Two equal rooms joined by one door

The hard box 0 < x < 14, 0 < y < 7 has a thin hard wall at x = 7, open for 0 < y < 6. Bound the lowest levels of the continuum −∇².

Bounds, including those on the lowest level's shift, are rounded outwards (lower ones down, upper ones up). Gaps and the shift come from the printed numbers.

Without the wall, the first levels are 5π²/196 = 0.2518 and 2π²/49 = 0.4028. With the door shut, the first is 2π²/49 = 0.4028. At energy E, the mode sin qy with q = mπ/7 has κ = √(q² − E), and with unit value at the wall and zero at both ends, its slope drops there by D = 2κ coth 7κ.

Weinstein's method lowers the levels by relaxing ψ = 0 on the wall to the single condition ∫gψ dy = 0. Take g = 6 on (6, 6.25) and 1 on (6.25, 7), so that G = ∫g sin qy dy = [6 cos(6q) − 5 cos(25q/4) − cos(7q)]/q. At E = 0.263:

m | κ | D | G | G²/D ≤
1 | 0.248152i | −0.08329 | 0.6988 | −5.862
2 | 0.7367 | 1.473 | −1.301 | 1.150
3 | 1.245 | 2.490 | 1.727 | 1.198
4 | 1.7204 | 3.441 | −1.9205 | 1.072
5 | 2.1846 | 4.369 | 1.863 | 0.795
6 | 2.6435 | 5.287 | −1.573 | 0.469
7 | 3.0995 | 6.199 | 1.103 | 0.197
8 | 3.5536 | 7.107 | −0.529 | 0.040
9 | 4.0065 | 8.013 | −0.056 | 0.001
10 | 4.4586 | 8.917 | 0.566 | 0.036

The later terms add at most 0.890, for a total of at most −0.014. A negative total means that the constraint removes the one level below E, so λ₁ ≥ 0.263. From above, let ψ solve −∇²ψ = Eψ in each room. Across the door it is piecewise linear, with 0 at the ends and 2 at 3 and 1 at 5.5. Its transform is F = [16/15 sin(3q) + 8/5 sin(11q/2) − 2 sin(6q)]/q². At E = 0.269:

m | κ | D | F | F²D ≤
1 | 0.25996i | −0.1322 | 5.807 | −4.457
2 | 0.7326 | 1.465 | 0.579 | 0.492
3 | 1.2425 | 2.485 | −0.7404 | 1.363
4 | 1.7186 | 3.437 | 0.131 | 0.059
5 | 2.183 | 4.366 | −0.2893 | 0.366
6 | 2.6424 | 5.285 | 0.4356 | 1.003
7 | 3.0985 | 6.197 | −0.162 | 0.163
8 | 3.5527 | 7.105 | −0.051 | 0.019
9 | 4.006 | 8.012 | 0.046 | 0.017
10 | 4.458 | 8.916 | −0.090 | 0.073

The later terms add at most 0.720, for a total of at most −0.182. This has the sign of ∫|∇ψ|² − Eψ², so λ₁ ≤ 0.269. With several functions of each kind the sums become matrices, whose negative eigenvalues count the levels. The first row below starts afresh, with a constant g on each piece of wall and a single hat function in each door, and later rows subdivide these, most finely near the wall's tips. Levels that the first row already fixes to within 0.05% are left out.

functions g, ψ | λ₁ | λ₃ | λ₄ | λ₁'s gap/shift | time
1, 1 | 0.260 to 0.279 | 0.662 to 0.676 | 0.88 to 1.01 | 14% | 0.1 s
3, 3 | 0.2630 to 0.2680 | 0.6642 to 0.6696 | 0.893 to 0.955 | 3.6% | 0.1 s
6, 7 | 0.26361 to 0.26441 | 0.6646 to 0.6655 | 0.8954 to 0.9013 | 0.58% | 0.2 s
13, 15 | 0.263776 to 0.263866 | 0.6647 to 0.6649 | 0.8959 to 0.8968 | 0.065% | 0.2 s

The shift of λ₁ from the shut room is 0.1389 to 0.1391, and the table divides by the first. This shift is also the splitting from the lowest odd state, since that ignores the door.